Rydberg blockade on a king's graph with vacancies (11 atoms), at detuning Δ = 0.5

11 atoms sit on a square grid of spacing 1 (dots are empty):
  .  .  1  2
  .  .  3  .
  4  5  6  7
  8  9 10 11
A radius of 1.6 blockades 22 pairs: 1–2, 1–3, 2–3, 3–5, 3–6, 3–7, 4–5, 4–8, 4–9, 5–6, 5–8, 5–9, 5–10, 6–7, 6–9, 6–10, 6–11, 7–10, 7–11, 8–9, 9–10, 10–11. No such pair may be doubly excited. In units of half the Rabi frequency, H = −Σ σˣᵢ − Δk on the allowed configurations, where k counts excited atoms and Δ = 0.5. Bound the lowest energy E₀.

Bounds, including those on Hψ/ψ, ⟨k⟩ and the cliques' levels, are rounded outwards (lower ones down, upper ones up). Widths come from the printed bounds.

Keeping the blockade only inside the cliques {1,2,3}, {4,5,8,9}, {6,7,10,11} enlarges the space, which can only lower the energy. Each clique is then a superatom whose drive grows as √size, with lowest level −(0.5 + √(0.25 + 4×4))/2 > −2.266 and −(0.5 + √(0.25 + 4×3))/2 = −2, so E₀ ≥ −2×2.266 − 2 = −6.532.

Off-diagonal elements are ≤ 0, so E₀ ≥ min Hψ/ψ for any ψ > 0 (Barta). The N(k) configurations with k excitations leave at most F(k) atoms free to be excited. Take ψ = 0.57ᵏ. Then Hψ/ψ (last column) is lowest for an excited set that leaves the most free:
k | N | such a set | its free atoms | F | −k/0.57 − 0.5k − 0.57F ≥
0 | 1 | {} | {1…11} | 11 | −6.27
1 | 11 | {1} | {4…11} | 8 | −6.82
2 | 33 | {1,4} | {6,7,10,11} | 4 | −6.79
3 | 29 | {1,4,6} | {} | 0 | −6.77
So this ψ gives E₀ ≥ −6.82. From above, ψ = 0.6ᵏ weights the rows by N×0.36ᵏ ≈ 1, 3.96, 4.28, 1.35. The unrounded weights give ⟨k⟩ ≥ 1.564, so E₀ ≤ −(0.5 + 2/0.6)⟨k⟩ ≤ −5.99.

Now let ψ be any function of k. Barta gives E₀ ≥ −6.75 if every ratio r(k) = ψ(k+1)/ψ(k) has F(k)r(k) ≤ 6.75 − 0.5k − k/r(k−1). Rounding each down:
  r(0) = 6.75/11 → 0.6136
  r(1) = (6.75 − 0.5 − 1/0.6136)/8 → 0.5775
  r(2) = (6.75 − 1 − 2/0.5775)/4 → 0.5716
and finally 6.75 − 1.5 − 3/0.5716 ≈ 0.0016 ≥ 0. This is a tridiagonal eigenproblem with squared off-diagonals (k+1)F(k) = 11, 16, 12. Rayleigh's upper bound replaces F(k) by its mean (k+1)N(k+1)/N(k), giving 11, 2²×33/11 ≈ 12.0, 3²×29/33 ≈ 7.91.

Or each excited atom brings its own factor:
atoms | neighbours | factor | true occupation ≈
1, 2 | 1: {2,3} | 0.67 | 0.25
4, 8 | 4: {5,8,9} | 0.57 | 0.20
11 | 11: {6,7,10} | 0.57 | 0.22
7 | 7: {3,6,10,11} | 0.57 | 0.15
3 | 3: {1,2,5,6,7} | 0.67 | 0.07
9 | 9: {4,5,6,8,10} | 0.57 | 0.09
10 | 10: {5,6,7,9,11} | 0.57 | 0.10
5 | 5: {3,4,6,8,9,10} | 0.57 | 0.07
6 | 6: {3,5,7,9,10,11} | 0.57 | 0.07
Of the 74 configurations, none is worse than the first of these three:
  none excited, all free: −3×0.67 − 8×0.57 ≥ −6.570
  {1} excited, {4…11} free: −0.5 − 1/0.67 − 8×0.57 ≥ −6.553
  {11} excited, {1…5,8,9} free: −0.5 − 1/0.57 − 3×0.67 − 4×0.57 ≥ −6.545
So E₀ ≥ −6.570, against −6.82 with one factor.

Barta's and Rayleigh's bounds, each optimized separately, with parameters counted after symmetry and widths relative to the 4.6291 that driving provably gains below −1.5:
  ψ(k), from the two tridiagonal eigenvalues (3 parameters): [−6.7495, −6.0118], 16%
  a factor per excited atom (9 parameters): [−6.5312, −6.1131], 9.0%
  × a function of k (11 parameters): [−6.4216, −6.1152], 6.6%
  × a factor per free atom (17 parameters): [−6.1841, −6.1287], 1.2%
  × pair factors at distance 2 in the blockade graph (27 parameters): [−6.1668, −6.1288], 0.82%
  eigenvector (all 74 configurations): [−6.1292, −6.1291]

Elsewhere ψ(k) gives [−2.36, −2.21] at Δ = −4, [−5.94, −5.27] at Δ = 0, [−9.70, −8.87] at Δ = 2 and [−60.60, −60.39] at Δ = 20. For large Δ the ends approach −3Δ − 12/Δ and −3Δ − 7.91/Δ.